Pairing of 10 active neutrons in the orbits above ¹³²Sn: quasi-spin bounds

Above a frozen core, the model keeps four levels (f7/2, p3/2, p1/2, h9/2) at ε = 0, 0.9, 1.4, 1.6 MeV, with room for Ω = 4, 2, 1, 5 time-reversed pairs. All 10 neutrons are paired (seniority 0). With p_j pairs in level j, and S₊ = Σ S_j₊ creating a pair in any state,
H = 1.8 p₂ + 2.8 p₃ + 3.2 p₄ − G S₊S₋, G = 0.15 MeV.
Bound the lowest energy E in this sector.

Bounds are rounded outwards (lower ones down, upper ones up), and the terms that go into them to the safe side. Gaps come from the printed numbers, unless stated otherwise.

The levels are quasi-spins 2, 1, 1/2, 5/2, with S_j₊S_j₋ = p_j(Ω_j − p_j + 1). The Fermi sea p = (4, 1, 0, 0) gives E ≤ 1.8 − 0.15·(4·1 + 1·2) = 0.9. The total quasi-spin is ≤ 6, so its Casimir gives S₊S₋ ≤ 5·8 = 40 and E ≥ 1.8 − 0.15·40 = −4.2. The state φ that attains 40 fills each level to 5/12, and has energy (5/12)·22.4 − 6 ≤ 3.334.

Pair vibrations (RPA). Close the lowest level, with four pairs and energy 0. Let b = S_j₋/√Ω_j above and S_j₊/√Ω_j below. Then b†b is at most the number of excitations and [b, b†] ≤ 1, so Bogoliubov's sum of squares for true bosons, if stable, still bounds H from below. Give the bosons the coupling 0.1, and bound the other 0.05 of G by the Casimir. The modes solve
4/z + 2/(1.8 − z) + 1/(2.8 − z) + 5/(3.2 − z) = 1/0.1.
At z = 1.2419 the left side is at most 3.2209 + 3.5836 + 0.6419 + 2.5535 < 1/0.1, so this chemical potential is stable, and the root below that is ≤ 0.7016. Its shift from the closed level gives the zero-point energy, and the extra pair counts at the chemical potential, so E ≥ 0 + 1.2419 − (0.7016 − 0) − 0.05·40 ≥ −1.460.

Cauchy–Schwarz. With weights w = 0.391, 0.227, 0.074, 0.308 of sum 1, S₊S₋ ≤ Σ S_j₊S_j₋/w_j, so H ≥ Σ f_j(p_j) with convex f_j:
f₁ = −(0.15/0.391) p(5 − p), increments −1.535, −0.767, 0, 0.767
f₂ = 1.8 p − (0.15/0.227) p(3 − p), increments 0.478, 1.800
f₃ = 2.8 p − (0.15/0.074) p(2 − p), increments 0.773
f₄ = 3.2 p − (0.15/0.308) p(6 − p), increments 0.765, 1.739, 2.713, 3.687, 4.661
The 5 smallest increments end at 0.765 (next: 0.767) and give p = (3, 1, 0, 1), so E ≥ −2.3018 + 0.4784 + 0 + 0.7649 ≥ −1.059.

Barta. No off-diagonal element of H is positive, so E is at least the least local energy Hψ/ψ of any ψ > 0. With the amplitude Π x_j^p_j on each placement of the 5 pairs, Hψ/ψ = Σ 2ε_j p_j − G[5 + (Σ p_j/x_j)(Σ (Ω_j − p_j) x_j)]. For x = 1, 0.43, 0.27, 0.24, the five lowest of the 26 fillings p and the highest are
(0, 0, 0, 5): 16 − 0.15·(5 + 20.8334·5.13) ≥ −0.782
(4, 1, 0, 0): 1.8 − 0.15·(5 + 6.3256·1.9) ≥ −0.753
(0, 0, 1, 4): 15.6 − 0.15·(5 + 20.3704·5.1) ≥ −0.734
(4, 0, 1, 0): 2.8 − 0.15·(5 + 7.7038·2.06) ≥ −0.331
(0, 1, 0, 4): 14.6 − 0.15·(5 + 18.9923·4.94) ≥ −0.224
(2, 0, 0, 3): 9.6 − 0.15·(5 + 14.5·3.61) ≥ 0.998
So E ≥ −0.782.

Two-level pieces. Write H as a sum of three pieces, each with one step of the spectrum and a share of G, so that E is at least the sum of their minima. With q pairs above level k, a piece is tridiagonal in q, for two quasi-spins that Perron–Frobenius makes maximal.
k | piece | quasi-spins | q | lowest ≥
1 | 1.8 q − 0.0855 S₊S₋ | 2, 4 | 1 to 5 | 0.4257
2 | 1 q − 0.051 S₊S₋ | 3, 3 | 0 to 5 | −0.7577
3 | 0.4 q − 0.0135 S₊S₋ | 7/2, 5/2 | 0 to 5 | −0.2442
Piece 1 has diagonal (0.774, 1.89, 3.348, 5.148, 7.29) and off-diagonal −0.0855·(√56, √108, √120, √80). Shifted by −0.4257, its pivots are 0.348, 0.289, 0.190, 0.105, 1.3 > 0.
Piece 2 has diagonal (−0.51, 0.082, 0.878, 1.878, 3.082, 4.49) and off-diagonal −0.051·(√60, √120, 12, √120, √60). Shifted by 0.7577, its pivots are 0.248, 0.210, 0.147, 0.0883, 0.305, 4.7 > 0.
Piece 3 has diagonal (−0.2025, 0.1165, 0.4895, 0.9165, 1.3975, 1.9325) and off-diagonal −0.0135·(√75, √128, √135, √96, √35). Shifted by 0.2442, its pivots are 0.0417, 0.0329, 0.0249, 0.173, 1.54, 2.2 > 0.
Summing all three, E ≥ −0.577.

The projected BCS state (S₁₊ + 0.32 S₂₊ + 0.16 S₃₊ + 0.13 S₄₊)⁵|0⟩/5! has a squared norm of about 0.481, the t⁵ coefficient of (1 + t)⁴ (1 + 0.1024 t)² (1 + 0.0256 t) (1 + 0.0169 t)⁵. It has ⟨p⟩ ≈ 3.62, 0.830, 0.125, 0.421 and, from unrounded values, Σ 2ε_j⟨p_j⟩ ≤ 3.19041 and ⟨S₊S₋⟩ ≥ 21.44644, so E ≤ 3.19041 − 0.15·21.44644 ≤ −0.0265. Barta's least and greatest local energies Hψ/ψ for a converged ψ > 0 (26 components, 10 ms) give −0.0468 ≤ E ≤ −0.0467, with ⟨p⟩ ≈ 3.62, 0.829, 0.121, 0.428. That upper bound is a gain of 0.9467 MeV on the sea, of which this projected state misses 2.1%.

The column G = 0.15 gives the gap from each lower bound above to −0.0467, as a share of that gain. The other two use their own gains, and retuned, unrounded bounds.
method | G = 0.0375 | G = 0.15 | G = 0.6 | time
Casimir | 3484% | 439% | 48% | <1 ms
bosons | 28% | 149% | 28% | 80 ms
Cauchy–Schwarz | 708% | 107% | 51% | 40 ms
Barta | 314% | 78% | 3.1% | 20 ms
two-level pieces | 529% | 56% | 1.3% | 20 ms